Kerr modes with frequency doubling on a pentagon

The a are boson annihilation operators, with no limit on the numbers n = a†a. Enclose the lowest eigenvalue E₀ of
  (a) H = −4a₁†a₁ − 4a₂†a₂ − 4a₃†a₃ − 4a₄†a₄ − 4a₅†a₅ + a₁†²a₁² + a₂†²a₂² + a₃†²a₃² + a₄†²a₄² + a₅†²a₅² − (3a₁ + 3a₂ + 3a₃ + 3a₄ + 3a₅ + a₂†²a₁ + a₅†²a₁ + a₃†²a₂ + a₄†²a₃ + a₅†²a₄ + h.c.)
  (b) H = −8a₁†a₁ − 8a₂†a₂ − 8a₃†a₃ − 8a₄†a₄ − 8a₅†a₅ + 2a₁†²a₁² + 2a₂†²a₂² + 2a₃†²a₃² + 2a₄†²a₄² + 2a₅†²a₅² − (3a₁ + 3a₂ + 3a₃ + 3a₄ + 3a₅ + a₂†²a₁ + a₅†²a₁ + a₃†²a₂ + a₄†²a₃ + a₅†²a₄ + h.c.)
  (c) H = −2a₁†a₁ − 2a₂†a₂ − 2a₃†a₃ − 2a₄†a₄ − 2a₅†a₅ + a₁†²a₁² + a₂†²a₂² + a₃†²a₃² + a₄†²a₄² + a₅†²a₅² − (4a₁ + 4a₂ + 4a₃ + 4a₄ + 4a₅ + 2a₂†²a₁ + 2a₅†²a₁ + 2a₃†²a₂ + 2a₄†²a₃ + 2a₅†²a₄ + h.c.)

Bounds are rounded outwards (lower ones down, upper ones up). Percentages come from the rounded numbers as printed.

(a) With |A|² = A†A, put each term that changes the n's into a square:
  (1/3)|3a₁ − a₂²|² = 3a₁†a₁ + (1/3)a₂†²a₂² − (a₂†²a₁ + h.c.)
  (1/3)|3a₁ − a₅²|² = 3a₁†a₁ + (1/3)a₅†²a₅² − (a₅†²a₁ + h.c.)
  (1/3)|3a₂ − a₃²|² = 3a₂†a₂ + (1/3)a₃†²a₃² − (a₃†²a₂ + h.c.)
  (1/3)|3a₃ − a₄²|² = 3a₃†a₃ + (1/3)a₄†²a₄² − (a₄†²a₃ + h.c.)
  (1/3)|3a₄ − a₅²|² = 3a₄†a₄ + (1/3)a₅†²a₅² − (a₅†²a₄ + h.c.)
  (3/10)|−5 + 2a₁|² = 15/2 + (6/5)a₁†a₁ − (3a₁ + h.c.)
  |−3 + a₂|² = 9 + a₂†a₂ − (3a₂ + h.c.)
  |−3 + a₃|² = 9 + a₃†a₃ − (3a₃ + h.c.)
  |−3 + a₄|² = 9 + a₄†a₄ − (3a₄ + h.c.)
  |−3 + a₅|² = 9 + a₅†a₅ − (3a₅ + h.c.)
Since a†²a² = n(n − 1), what is left is −87/2 and a function of each whole number n:
  n₁(n₁ − 1) − (56/5)n₁ ≥ −186/5, at n₁ = 6
  (2/3)n₂(n₂ − 1) − 8n₂ ≥ −28, at n₂ = 6
  (2/3)n₃(n₃ − 1) − 8n₃ ≥ −28, at n₃ = 6
  (2/3)n₄(n₄ − 1) − 8n₄ ≥ −28, at n₄ = 6
  (1/3)n₅(n₅ − 1) − 5n₅ ≥ −64/3, at n₅ = 8
The squares are nonnegative, so adding all this gives E₀ ≥ −5581/30 ≥ −186.0334.

For an upper bound, take coherent states with α = (2.4, 2.4, 2.6, 2.6, 2.8), which replace each a and a† by its α. Then ⟨H⟩ = −4·5.76 − 4·5.76 − 4·6.76 − 4·6.76 − 4·7.84 + 33.1776 + 33.1776 + 45.6976 + 45.6976 + 61.4656 − 6·2.4 − 6·2.4 − 6·2.6 − 6·2.6 − 6·2.8 − 2·13.824 − 2·18.816 − 2·16.224 − 2·17.576 − 2·20.384 = −162.752.

Hence −186.0334 ≤ E₀ ≤ −162.752, a gap of 14% of the trial energy's depth below the vacuum (at 0).

(b) Take
  (1/2)|2a₁ − a₂²|² = 2a₁†a₁ + (1/2)a₂†²a₂² − (a₂†²a₁ + h.c.)
  (1/2)|2a₁ − a₅²|² = 2a₁†a₁ + (1/2)a₅†²a₅² − (a₅†²a₁ + h.c.)
  (1/2)|2a₂ − a₃²|² = 2a₂†a₂ + (1/2)a₃†²a₃² − (a₃†²a₂ + h.c.)
  (1/2)|2a₃ − a₄²|² = 2a₃†a₃ + (1/2)a₄†²a₄² − (a₄†²a₃ + h.c.)
  (1/2)|2a₄ − a₅²|² = 2a₄†a₄ + (1/2)a₅†²a₅² − (a₅†²a₄ + h.c.)
  (3/2)|−2 + a₁|² = 6 + (3/2)a₁†a₁ − (3a₁ + h.c.)
  (3/2)|−2 + a₂|² = 6 + (3/2)a₂†a₂ − (3a₂ + h.c.)
  (3/2)|−2 + a₃|² = 6 + (3/2)a₃†a₃ − (3a₃ + h.c.)
  (3/2)|−2 + a₄|² = 6 + (3/2)a₄†a₄ − (3a₄ + h.c.)
  (3/2)|−2 + a₅|² = 6 + (3/2)a₅†a₅ − (3a₅ + h.c.)
What is left is −30 and
  2n₁(n₁ − 1) − (27/2)n₁ ≥ −30, at n₁ = 4
  (3/2)n₂(n₂ − 1) − (23/2)n₂ ≥ −28, at n₂ = 4
  (3/2)n₃(n₃ − 1) − (23/2)n₃ ≥ −28, at n₃ = 4
  (3/2)n₄(n₄ − 1) − (23/2)n₄ ≥ −28, at n₄ = 4
  n₅(n₅ − 1) − (19/2)n₅ ≥ −55/2, at n₅ = 5
So E₀ ≥ −343/2 = −171.5.

For an upper bound, take coherent states with α = (2, 2, 2, 2, 2). Then ⟨H⟩ = −8·4 − 8·4 − 8·4 − 8·4 − 8·4 + 2·16 + 2·16 + 2·16 + 2·16 + 2·16 − 6·2 − 6·2 − 6·2 − 6·2 − 6·2 − 2·8 − 2·8 − 2·8 − 2·8 − 2·8 = −140.

Hence −171.5 ≤ E₀ ≤ −140, a gap of 23% of the trial energy's depth below the vacuum (at 0).

(c) Take
  (1/2)|4a₁ − a₂²|² = 8a₁†a₁ + (1/2)a₂†²a₂² − (2a₂†²a₁ + h.c.)
  (1/3)|6a₁ − a₅²|² = 12a₁†a₁ + (1/3)a₅†²a₅² − (2a₅†²a₁ + h.c.)
  (1/2)|4a₂ − a₃²|² = 8a₂†a₂ + (1/2)a₃†²a₃² − (2a₃†²a₂ + h.c.)
  (1/2)|4a₃ − a₄²|² = 8a₃†a₃ + (1/2)a₄†²a₄² − (2a₄†²a₃ + h.c.)
  (1/2)|4a₄ − a₅²|² = 8a₄†a₄ + (1/2)a₅†²a₅² − (2a₅†²a₄ + h.c.)
  (4/3)|−3 + a₁|² = 12 + (4/3)a₁†a₁ − (4a₁ + h.c.)
  (4/3)|−3 + a₂|² = 12 + (4/3)a₂†a₂ − (4a₂ + h.c.)
  (4/3)|−3 + a₃|² = 12 + (4/3)a₃†a₃ − (4a₃ + h.c.)
  (4/3)|−3 + a₄|² = 12 + (4/3)a₄†a₄ − (4a₄ + h.c.)
  (4/3)|−3 + a₅|² = 12 + (4/3)a₅†a₅ − (4a₅ + h.c.)
What is left is −60 and
  n₁(n₁ − 1) − (70/3)n₁ ≥ −148, at n₁ = 12
  (1/2)n₂(n₂ − 1) − (34/3)n₂ ≥ −70, at n₂ = 12
  (1/2)n₃(n₃ − 1) − (34/3)n₃ ≥ −70, at n₃ = 12
  (1/2)n₄(n₄ − 1) − (34/3)n₄ ≥ −70, at n₄ = 12
  (1/6)n₅(n₅ − 1) − (10/3)n₅ ≥ −55/3, at n₅ = 10
So E₀ ≥ −1309/3 ≥ −436.3334.

For an upper bound, take coherent states with α = (3, 3.5, 3.5, 3.5, 4). Then ⟨H⟩ = −2·9 − 2·12.25 − 2·12.25 − 2·12.25 − 2·16 + 81 + 150.0625 + 150.0625 + 150.0625 + 256 − 8·3 − 8·3.5 − 8·3.5 − 8·3.5 − 8·4 − 4·36.75 − 4·48 − 4·42.875 − 4·42.875 − 4·56 = −382.3125.

Hence −436.3334 ≤ E₀ ≤ −382.3125, a gap of 14% of the trial energy's depth below the vacuum (at 0).